Borromean windows of AAAAB and its parts, in Gaussian wells

Particles move in the three-dimensional continuum at zero total momentum, with H = Σkᵢpᵢ² + gΣxᵢⱼ v(rᵢⱼ), p = −i∇ and v(r) = −exp(−r²). Here k = ħ²/2m is 1 for A and 1/4 for B, and x is 0.8 for AA and 1 for AB. Like particles are bosons. For AAA, AAB, AAAA, AAAB and AAAAB, numbered as written, bound the critical g above which H has negative spectrum. Which can be bound while none of their parts is?

Bounds are rounded outwards (lower ones down, upper ones up), which can only narrow a proved window. The table's ratios come from the printed bounds, and are also rounded outwards.

Counting nodes at zero energy shows that p² + gv first binds at g₀ ∈ [2.684, 2.6841]. So a pair binds at g₀(kᵢ + kⱼ)/x, which is in [6.710, 6.711] for AA and [3.355, 3.356] for AB.
If the kinetic energy T is at least Σaᵢⱼpᵢⱼ², with each pᵢⱼ conjugate to rᵢⱼ, then H ≥ 0 for g ≤ g₀ min(a/x). The naive shares (kᵢ + kⱼ)/(number of bodies − 1) drop each pair's overall motion, and Hall and Post's (kᵢ + kⱼ)(mᵢ + mⱼ)/Σm do not. Better still, take a simplex with squared edges Dᵢⱼ, put (Dⱼₗ − Dᵢₗ)/2Dᵢⱼ of each spectator's pₗ into pᵢⱼ, match T whenever pᵢ = −pⱼ and the rest vanish, and tune D until a is nearly proportional to x. Shares and their equations are exact rationals, used unrounded, and decimals of a/x are rounded down. In the other direction, a trial state has negative energy above g = ⟨T⟩/⟨−Σxv⟩.

AAA. For AA, the naive a/x = 5/4 gives 3.355, and Hall and Post's 5/3 gives 4.473. A Gaussian with ⟨r²⟩ ≈ 3.00 has ⟨T⟩ ≤ 3.001 and ⟨Σxv⟩ ≤ −0.4618, so its energy is negative from g = 6.499.

AAB. For AA and AB, the naive a/x = (5/4, 5/8) gives 1.677, and Hall and Post's (5/6, 25/24) gives 2.236. Edges D₁₂ = 31 and D₁₃ = 20 give p₁₂ = (p₁ − p₂)/2 and p₁₃ = (p₁ − p₃)/2 − (11/40)p₂. Matching needs
a₁₂ + 1.2013 a₁₃ ≈ 2
(1/4) a₁₂ + 1.0506 a₁₃ ≈ 1.25
so T ≈ 0.7993 p₁₂² + 0.9996 (p₁₃² + p₂₃²). Now a/x ≥ (0.9990, 0.9995), and nothing binds up to 2.681. A Gaussian with ⟨r²⟩ ≈ (4.21, 2.77) has ⟨T⟩ ≤ 2.054 and ⟨Σxv⟩ ≤ −0.5247, so its energy is negative from g = 3.915.

AAAA. For AA, the naive a/x = 5/6 gives 2.236, and Hall and Post's 5/4 gives 3.355. A Gaussian with ⟨r²⟩ ≈ 3.00 has ⟨T⟩ ≤ 4.501 and ⟨Σxv⟩ ≤ −0.9237, so its energy is negative from g = 4.873.

AAAB. For AA and AB, the naive a/x = (5/6, 5/12) gives 1.118, and Hall and Post's (5/7, 25/28) gives 1.917. Edges D₁₂ = 31 and D₁₄ = 20 give p₁₂ = (p₁ − p₂)/2 and p₁₄ = (p₁ − p₄)/2 − (11/40)(p₂ + p₃). Matching needs
(3/2) a₁₂ + 1.2013 a₁₄ ≈ 2
(1/2) a₁₂ + 1.1013 a₁₄ ≈ 1.25
so T ≈ 0.6668 (p₁₂² + p₁₃² + p₂₃²) + 0.8323 (p₁₄² + p₂₄² + p₃₄²). Now a/x ≥ (0.8334, 0.8323), and nothing binds up to 2.233. A Gaussian with ⟨r²⟩ ≈ (3.97, 2.62) has ⟨T⟩ ≤ 3.280 and ⟨Σxv⟩ ≤ −1.003, so its energy is negative from g = 3.271.

AAAAB. For AA and AB, the naive a/x = (5/8, 5/16) gives 0.838, and Hall and Post's (5/8, 25/32) gives 1.677. Edges D₁₂ = 31 and D₁₅ = 20 give p₁₂ = (p₁ − p₂)/2 and p₁₅ = (p₁ − p₅)/2 − (11/40)(p₂ + p₃ + p₄). Matching needs
2 a₁₂ + 1.2013 a₁₅ ≈ 2
(3/4) a₁₂ + 1.1519 a₁₅ ≈ 1.25
so T ≈ 0.5718 (p₁₂² + p₁₃² + p₁₄² + p₂₃² + p₂₄² + p₃₄²) + 0.7129 (p₁₅² + p₂₅² + p₃₅² + p₄₅²). Now a/x ≥ (0.7148, 0.7128), and nothing binds up to 1.913. A Gaussian with ⟨r²⟩ ≈ (3.81, 2.52) has ⟨T⟩ ≤ 4.577 and ⟨Σxv⟩ ≤ −1.633, so its energy is negative from g = 2.803.

Sums of correlated Gaussians (their number and time in brackets) give upper bounds. The last column is the critical g relative to the g at which one of the cluster's pairs first binds, so it is at most 1.
cluster | critical g ≥ | ≤, small basis | ≤, large basis | ratio
AAA | 4.473 | 5.332 (8, 0.2 s) | 5.327 (32, 1.9 s) | [0.666, 0.794]
AAB | 2.681 | 3.144 (8, 0.09 s) | 3.127 (32, 0.8 s) | [0.798, 0.933]
AAAA | 3.355 | 4.239 (6, 0.4 s) | 4.234 (28, 11 s) | [0.499, 0.631]
AAAB | 2.233 | 2.798 (6, 0.2 s) | 2.780 (28, 2.7 s) | [0.665, 0.829]
AAAAB | 1.913 | 2.471 (6, 1 s) | 2.463 (28, 20 s) | [0.570, 0.735]
AAA is bound with no bound part for 5.327 < g ≤ 6.710. AAB is bound with no bound part for 3.127 < g ≤ 3.355. AAAA is bound with no bound part for 4.234 < g ≤ 4.473. AAAB has negative spectrum before any pair does, but AAB is only excluded up to 2.681, so which of them binds first is undecided. AAAAB has negative spectrum before any pair does, but AAAB is only excluded up to 2.233, so which of them binds first is undecided.